Which solvable potential comes closest to the Cornell potential for charmonium?

In the continuum in three dimensions, H = −0.625∇² + V(r), in GeV and GeV⁻¹, for two quarks of mass 1.6, with V(r) = −0.6/r + 0.15r. With n radial nodes, bound the levels (n = 2, ℓ = 1), (n = 0, ℓ = 4), (n = 0, ℓ = 6) and (n = 2, ℓ = 3) by pointwise comparison with solvable potentials. Errors, in brackets, are relative to the kinetic energy.

Bounds are rounded outwards (lower ones down, upper ones up). Errors and the gap come from the printed numbers.

Let U be V plus the centrifugal term. If U − W ≥ c everywhere, min–max puts each level above c plus W's level, and U − W ≤ c puts it below. Each c is proved in interval arithmetic, for rounded parameters. Only some of the forms tried are listed. On each side the last is the best, leaving aside any that barely improves on a simpler one. Errors are measured from the middle of the node count's interval.

For n = 2, ℓ = 1, U = −0.6/r + 0.15r + 1.25/r², and a validated node count gives 1.3626 < E < 1.3627, with a kinetic energy near 0.547.
- The Coulomb form, W = 0.625[s(s − 1)/r² − b/r], has the level 0.625[−b²/(2n + 2s)²]. With s = 2 and b = 6.58: W = 1.25/r² − 4.1125/r and U − W ≥ 1.4517, tightest at r ≈ 4.8. Adding 0.625[−(6.58/8)²] ≈ −0.4228 gives E ≥ 1.028 (61%).
- The Pöschl–Teller form, W = 0.625[α²s(s − 1)/sinh²(αr) − α²b(b + 1) sech²(αr)], has the level 0.625[−α²(b − s − 2n)²] if b > s + 2n. With α = 0.12, s = 1.61 and b = 14.3: W = 0.0088389/sinh²(0.12r) − 1.96911 sech²(0.12r) and U − W ≥ 2.0143, tightest at r ≈ 1.7 and 8.0. Adding 0.625[−(0.12·8.69)²] ≈ −0.6796 gives E ≥ 1.334 (5.2%).
- From below, the search found no gain from moving s away from 2 in the Coulomb form.
- The oscillator form, W = 0.625[s(s − 1)/r² + b²r²], has the level 0.625[b(4n + 2s + 1)]. With s = 2 and b = 0.137: W = 1.25/r² + 0.011730625r² and U − W ≤ 0.3896, tightest at r ≈ 6.9. Adding 0.625[0.137·13] ≈ 1.1131 gives E ≤ 1.503 (26%).
- The trigonometric Rosen–Morse form, W = 0.625[s(s − 1)α²/sin²(αr) − bα cot(αr)], has the level 0.625[−b²/(2n + 2s)² + α²(n + s)²] inside a wall at π/α. With α = 0.22, s = 2.71 and b = 4.55: W = 0.140181525/sin²(0.22r) − 0.625625 cot(0.22r) and U − W ≤ 0.8795, tightest at r ≈ 1.7 and 8.0. Adding 0.625[1.0362² − (4.55/9.42)²] ≈ 0.5253 gives E ≤ 1.405 (7.7%).
- From above, the search found no gain from moving s away from 2 in the oscillator form.
The gap is 13%. This is how far the two best curves lie from U:
r | 1.1 | 2.4 | 7.3 | 8.9 | 11
probability inside r | 2% | 15% | 51% | 85% | 99%
Pöschl–Teller, below | 0.0692 | 0.0235 | 0.0050 | 0.0079 | 0.0782
trigonometric Rosen–Morse, above | 0.1333 | 0.0321 | 0.0056 | 0.0148 | 0.3060

For n = 0, ℓ = 4, U = −0.6/r + 0.15r + 12.5/r², and a validated node count gives 1.29443 < E < 1.29444, with a kinetic energy near 0.502.
- Coulomb, with s = 5 and b = 8.72: W = 12.5/r² − 5.45/r and U − W ≥ 1.7058, tightest at r ≈ 5.7. Adding 0.625[−(8.72/10)²] ≈ −0.4752 gives E ≥ 1.230 (13%).
- Pöschl–Teller, with α = 0.092, s = 4.56 and b = 19.4: W = 0.085875744/sinh²(0.092r) − 2.0935704 sech²(0.092r) and U − W ≥ 2.45766, tightest at r ≈ 4.6 and 7.1. Adding 0.625[−(0.092·14.84)²] ≈ −1.16499 gives E ≥ 1.2926 (0.37%).
- Oscillator, with s = 5 and b = 0.147: W = 12.5/r² + 0.013505625r² and U − W ≤ 0.3142, tightest at r ≈ 6.1. Adding 0.625[0.147·11] ≈ 1.0106 gives E ≤ 1.325 (6.1%).
- Trigonometric Rosen–Morse, with α = 0.17, s = 6.07 and b = 8.43: W = 0.55587163125/sin²(0.17r) − 0.8956875 cot(0.17r) and U − W ≤ 0.93323, tightest at r ≈ 4.2 and 7.1. Adding 0.625[1.0319² − (8.43/12.14)²] ≈ 0.36414 gives E ≤ 1.2974 (0.59%).

For n = 0, ℓ = 6, U = −0.6/r + 0.15r + 26.25/r², and a validated node count gives 1.64481 < E < 1.64482, with a kinetic energy near 0.604.
- Coulomb, with s = 7 and b = 13.6: W = 26.25/r² − 8.5/r and U − W ≥ 2.1771, tightest at r ≈ 7.3. Adding 0.625[−(13.6/14)²] ≈ −0.5898 gives E ≥ 1.587 (9.6%).
- Pöschl–Teller, with α = 0.073, s = 6.5 and b = 27.4: W = 0.11906984375/sinh²(0.073r) − 2.59175915 sech²(0.073r) and U − W ≥ 3.09847, tightest at r ≈ 5.7. Adding 0.625[−(0.073·20.9)²] ≈ −1.45485 gives E ≥ 1.6436 (0.20%).
- Oscillator, with s = 7 and b = 0.129: W = 26.25/r² + 0.010400625r² and U − W ≤ 0.4605, tightest at r ≈ 7.7. Adding 0.625[0.129·15] ≈ 1.2094 gives E ≤ 1.670 (4.2%).
- Trigonometric Rosen–Morse, with α = 0.13, s = 8.78 and b = 14.4: W = 0.721507475/sin²(0.13r) − 1.17 cot(0.13r) and U − W ≤ 1.25314, tightest at r ≈ 5.9. Adding 0.625[1.1414² − (14.4/17.56)²] ≈ 0.39395 gives E ≤ 1.6471 (0.38%).

For n = 2, ℓ = 3, U = −0.6/r + 0.15r + 7.5/r², and a validated node count gives 1.7148 < E < 1.7149, with a kinetic energy near 0.637.
- Coulomb, with s = 4 and b = 11: W = 7.5/r² − 6.875/r and U − W ≥ 1.9403, tightest at r ≈ 6.5. Adding 0.625[−(11/12)²] ≈ −0.5252 gives E ≥ 1.415 (47%).
- Pöschl–Teller, with α = 0.085, s = 3.59 and b = 22.8: W = 0.0419867328125/sinh²(0.085r) − 2.45035875 sech²(0.085r) and U − W ≥ 2.7487, tightest at r ≈ 3.1 and 9.7. Adding 0.625[−(0.085·15.21)²] ≈ −1.0447 gives E ≥ 1.704 (1.7%).
- Oscillator, with s = 4 and b = 0.124: W = 7.5/r² + 0.00961r² and U − W ≤ 0.5107, tightest at r ≈ 8.3. Adding 0.625[0.124·17] ≈ 1.3175 gives E ≤ 1.829 (18%).
- Trigonometric Rosen–Morse, with α = 0.16, s = 5.21 and b = 8.85: W = 0.3509456/sin²(0.16r) − 0.885 cot(0.16r) and U − W ≤ 1.1385, tightest at r ≈ 3.1 and 9.7. Adding 0.625[1.1536² − (8.85/14.42)²] ≈ 0.5963 gives E ≤ 1.735 (3.2%).

By these comparisons, the step from (n = 0, ℓ = 4) up to (n = 2, ℓ = 1) is between 0.036 and 0.113, which proves their order.